Gap of a valence-bond solid of spins 3/2 and 1

An infinite chain repeats the sites A, B, C, D, E, F, of spins 3/2, 1, 1, 1, 1, 3/2. H = Σhᵢ has 3P(5/2) on AB, 3P(2) on BC, 4P(2) on CD, 3P(2) on DE, 4P(5/2) on EF and P(2) + P(3) on FA, where P(J) projects two neighbours on total spin J. Bound the bulk gap Δ.

All bounds are rounded outwards (lower ones down, upper ones up). The percentage width comes from the printed bounds, as does the percentage after “at least”, which is rounded down.

The ground state Ω has n = 1, 1, 1, 1, 1, 2 spin-½ singlets on AB, BC, CD, DE, EF, FA, which caps J at 3/2, 1, 1, 1, 3/2, 1, and is unique by the AKLT argument. With x = Sᵢ·Sᵢ₊₁:
AB: J = 1/2, 3/2, 5/2 has x = −5/2, −1, 3/2, so h = 3(2x + 5)(x + 1)/20
BC, DE: J = 0, 1, 2 has x = −2, −1, 1, so h = (x + 2)(x + 1)/2
CD: J = 0, 1, 2 has x = −2, −1, 1, so h = 2(x + 2)(x + 1)/3
EF: J = 1/2, 3/2, 5/2 has x = −5/2, −1, 3/2, so h = (2x + 5)(x + 1)/5
FA: J = 0, 1, 2, 3 has x = −15/4, −11/4, −3/4, 9/4, so h = −(4x + 15)(4x + 11)(x − 3)/360

Upper bounds. The single mode ΣuᵢSᵢᶻΩ is orthogonal to Ω. Sᵢᶻ raises a bond's total spin J by at most 1, so the bond costs K|uᵢ − uᵢ₊₁|², with K the product of the top J's probability, the mean squared matrix element and the first penalty. Correlations are ⟨SᵢᶻSⱼᶻ⟩ = (Sᵢ+1)(Sⱼ+1)/3 times −n/(n+2) for each bond between.
bond | J: probability | squared element | K | −n/(n+2)
AB | 1/2: 4/9, 3/2: 5/9 | 3/2 → 5/2: 3/10 | 1/2 | −1/3
BC | 0: 1/3, 1: 2/3 | 1 → 2: 5/18 | 5/9 | −1/3
CD | 0: 1/3, 1: 2/3 | 1 → 2: 5/18 | 20/27 | −1/3
DE | 0: 1/3, 1: 2/3 | 1 → 2: 5/18 | 5/9 | −1/3
EF | 1/2: 4/9, 3/2: 5/9 | 3/2 → 5/2: 3/10 | 2/3 | −1/3
FA | 0: 3/8, 1: 5/8 | 1 → 2: 2/3 | 5/12 | −1/2
For uᵢ = (−1)ⁱ a cell has energy 371/27 and squared norm 4633/291, so Δ ≤ 0.864. Multiplying uᵢ by 6, 0, 1, 1, −1, 5 on A, B, C, D, E, F changes these to 8921/108 and 163537/1164, so Δ ≤ 0.588. Optimizing a plane wave that alters Ω's matrix-product tensors on 1, 2, 3, 4 sites (15, 48, 140, 416 parameters, 0.5 s) gives Δ ≤ 0.541, 0.5191, 0.5174, 0.5171 at a phase per cell of 0. On 3 sites, waves with Sᶻ = 0, 1, 2 give 0.5174, 0.5174, 0.963.

On three sites the penalized spins of the two bonds overlap by 6j symbols. The lowest sectors of h₁ + h₂ with several states in which both bonds can be penalized:
sites | total spin | bond spins | overlaps | least nonzero level
ABC | 3/2 | 5/2 × 2 | [[√5/10]] | 20E² − 120E + 171 = 0, E = (30 − 3√5)/10
ABC | 5/2 | 5/2 × 2 | [[√30/10]] | 10E² − 60E + 63 = 0, E = (30 − 3√30)/10
BCD | 1 | 2 × 2 | [[1/6]] | 3E² − 21E + 35 = 0, E = (21 − √21)/6
BCD | 2 | 2 × 2 | [[1/2]] | E² − 7E + 9 = 0, E = (7 − √13)/2
DEF | 3/2 | 2 × 5/2 | [[√5/10]] | 5E² − 35E + 57 = 0, E = (35 − √85)/10
DEF | 5/2 | 2 × 5/2 | [[√30/10]] | 5E² − 35E + 42 = 0, E = (35 − √385)/10
EFA | 1 | 5/2 × 2 | [[√5/10]] | 5E² − 25E + 19 = 0, E = (25 − 7√5)/10
EFA | 2 | 5/2 × 2,3 | [[√35/10,√2/10]] | (E − 1)(25E² − 125E + 63) = 0, E = (25 − √373)/10
EFA | 3 | 5/2 × 2,3 | [[2√5/5,√5/5]] | 1
FAB | 1 | 2 × 5/2 | [[√5/10]] | 20E² − 80E + 57 = 0, E = (20 − √115)/10
FAB | 2 | 2,3 × 5/2 | [[√35/10], [√2/10]] | (E − 1)(100E² − 400E + 189) = 0, E = (20 − √211)/10
FAB | 3 | 2,3 × 5/2 | [[2√5/5], [√5/5]] | 1
CDE has the same least levels as BCD.
Over all sectors, listed or not, the nonzero levels are at least 1.3568 on ABC; 1.6972 on BCD and CDE; 1.5378 on DEF; 0.5686 on EFA; 0.5474 on FAB. As H² ≥ Σ(hᵢ + hᵢ₊₁)² − Σhᵢ², and h² is at most its largest weight times h, H² ≥ γH holds with γ, set by EF, equal to 1.5378 + 0.5686 − 4, which is not positive.

Lower bounds. Let εₘ be the least nonzero level of m consecutive terms with open ends. Terms more than 1 apart commute, so their products are ≥ 0, and ‖h‖ ≤ 4. Squaring the block and adding its translates, as Knabe did, then gives Δ ≥ (mεₘ − 4)/(m − 1), which no length below makes positive. Gosset and Mozgunov's weights j(m + 1 − j) on the terms give (28/27)(ε₆ − 3/7) at m = 6. More flexibly, a semidefinite program makes Σᵢⱼhᵢhⱼ/(m − |i − j|) − γΣhᵢ/m + Y⊗1 − 1⊗Y ≥ 0 on the block, where Y acts on the excited states of m − 1 terms, within each total spin. Over all translates Y cancels and only distant products are missing, so H² ≥ γH and Δ ≥ γ.
m | largest matrix | εₘ ≥ | its total spin and sites | Gosset–Mozgunov | unknowns in Y | γ | seconds
2 | 3 | 0.5474 | 2, FAB | none | 7 | fails (≈ −0.26) | 0.05
3 | 8 | 0.4707 | 2, EFAB | none | 56 | 0.417 | 0.2
4 | 21 | 0.4827 | 1, DEFAB | none | 428 | 0.501 | 0.5
5 | 56 | 0.4865 | 2, CDEFAB | none | 3338 | 0.5143 | 8
6 | 181 | 0.4874 | 1, BCDEFAB | 0.0610 | – | not run | 0.4

What mattered at m = 4. Each version of that inequality is limited by a worst block state (uncertified), whose products at distance 0, 1, … add up to about the best γ, in units of its energy. With Y = 0 it has 8, 74, 13, 5% of its energy on successive terms, whereas Y forces equal shares, on average over where the block starts.
version | % of its energy in the leading parts of h | products by distance | γ
Y = 0 | FA(2): 73, AB(5/2): 13, EF(5/2): 8, BC(2): 5, the rest: 1 | 1.598, −1.508, 0.120, 0.002 | 0.212
no products beyond distance 1 | FA(2): 58, AB(5/2): 12, EF(5/2): 11, BC(2): 8, the rest: 11 | 1.965, −1.709 | 0.255
full | FA(2): 78, AB(5/2): 9, EF(5/2): 7, BC(2): 3, the rest: 3 | 1.500, −1.085, 0.082, 0.004 | 0.501

So 0.5143 ≤ Δ ≤ 0.5171, a width of 0.54% of the upper bound. The bound from the best explicit u above is too high by at least 13%.